Ground state of a quantum graph with one independent loop and five Dirichlet ends

The wires are AB, AD, BC, BG, DE, DF, EH, FG, HI, AO, EO, FO, GO, HO of length 1. On each, the Hamiltonian is −d²/dx². At an end marked O, ψ = 0. At the vertices A to I, ψ is continuous and its outgoing slopes add up to zero. Bound the lowest level λ₁.

Bounds are rounded outwards (lower ones down, upper ones up), and the tabulated energies are rounded up. Gaps come from the printed bounds.

The total length is 14, and cutting BC or HI would isolate a part from O, so rearrangement onto an interval with one free end gives λ₁ ≥ π²/784 ≥ 0.0125.

The torsion function w solves −w″ = 1. Its vertex values, named after the vertices, obey Σ(own − neighbour's)/ℓ = Σℓ/2, summed over a vertex's wires, of lengths ℓ:

6A − 2B − 2D = 3
−2A + 6B − 2C − 2G = 3
−2B + 2C = 1
−2A + 6D − 2E − 2F = 3
−2D + 6E − 2H = 3
−2D + 6F − 2G = 3
−2B − 2F + 6G = 3
−2E + 6H − 2I = 3
−2H + 2I = 1

So (A, B, C, D, E, F, G, H, I) = (351, 472, 539, 380, 286, 302, 325, 277, 344)/134.

wire | ℓ | w, with x from the first end | maximum | ∫w | ∫w²
AB | 1 | 351/134 + 94x/67 − x²/2 | 3.522 at B | 3.1542 | 10.018
AD | 1 | 351/134 + 48x/67 − x²/2 | 2.876 at x = 48/67 | 2.8109 | 7.907
BC | 1 | 236/67 + x − x²/2 | 4.022 at C | 3.8557 | 14.889
BG | 1 | 236/67 − 40x/67 − x²/2 | 3.522 at B | 3.0572 | 9.448
DE | 1 | 190/67 − 27x/134 − x²/2 | 2.836 at D | 2.5684 | 6.639
DF | 1 | 190/67 − 11x/134 − x²/2 | 2.836 at D | 2.6281 | 6.937
EH | 1 | 143/67 + 29x/67 − x²/2 | 2.228 at x = 29/67 | 2.1841 | 4.772
FG | 1 | 151/67 + 45x/67 − x²/2 | 2.479 at x = 45/67 | 2.4229 | 5.874
HI | 1 | 277/134 + x − x²/2 | 2.567 at I | 2.4005 | 5.785
AO | 1 | 351/134 − 142x/67 − x²/2 | 2.619 at A | 1.3930 | 2.514
EO | 1 | 143/67 − 219x/134 − x²/2 | 2.134 at E | 1.1505 | 1.705
FO | 1 | 151/67 − 235x/134 − x²/2 | 2.254 at F | 1.2102 | 1.889
GO | 1 | 325/134 − 129x/67 − x²/2 | 2.425 at G | 1.2960 | 2.171
HO | 1 | 277/134 − 105x/67 − x²/2 | 2.067 at H | 1.1169 | 1.605

For a positive function, the least value of −w″/w is a lower bound (Barta), so λ₁ ≥ 1/max w ≥ 0.2486. As a trial state, w gives λ₁ ≤ ∫w/∫w² ≈ 31.249/82.153, at most 0.3804.

Grounding one more vertex (ψ = 0 there) gives a lowest level of at most λ₂. The new torsion function peaks at 37/16 for A, 2.396 for B, 2.478 for C, 3.016 for D, 11/3 for E, 3.179 for F, 17/7 for G, 3.886 for H and 3.957 for I. With A grounded it has B = 29/16, C = 37/16, D = 25/16, E = 13/8, F = 25/16, G = 13/8, H = 29/16, I = 37/16 and peaks at C and at I, so Barta gives λ₂ ≥ 0.432.

With more digits, the energy of w is 31.2488/82.1526 ≈ 0.380375, and its variance is 14/82.1526 − 0.380375² ≈ 0.02573. Temple's bound is 0.380375 − 0.02573/(0.432 − 0.380375), which leaves nothing. Each further step solves −v″ = w and replaces w by v. The table gives its energy and variance, and Temple's bound both with λ₂ ≥ 0.432 and with λ₂ ≥ 0.655, which an exact count of levels proves.

step | upper | variance | lower, with 0.432 | with 0.655 | smaller gap/upper | time so far
1 | 0.38038 | 0.02573 | no bound | 0.2866 | 25% | <1 ms
2 | 0.36811 | 0.00132 | 0.3474 | 0.3635 | 1.3% | 2 ms
3 | 0.3653 | 0.000362 | 0.3598 | 0.3640 | 0.36% | 4 ms
4 | 0.364434 | 0.000109 | 0.36282 | 0.36405 | 0.11% | 6 ms

With the bound on λ₂ at 1.80 times the last energy, this converges slowly. On a wire of length ℓ, a solution of energy k² is fixed by its end values, which allows an exact count. The number of levels below k² is Σ⌊kℓ/π⌋ plus the number of negative Gaussian pivots of the vertex matrix with diagonal Σ cot kℓ and off-diagonals −1/sin kℓ.

Here every kℓ is below π, so only the pivots count.

k | pivots, A to I | count
0.6033 | 4.35, 3.64, 0.598, 3.30, 3.41, 3.15, 0.286, 2.15, 0.0058 | 0
0.6034 | 4.35, 3.64, 0.598, 3.30, 3.41, 3.15, 0.284, 2.14, −0.0018 | 1

The count alone gives 0.36397 ≤ λ₁ ≤ 0.36410. The iteration's best lower bound is sharper, so in all 0.36405 ≤ λ₁ ≤ 0.36410.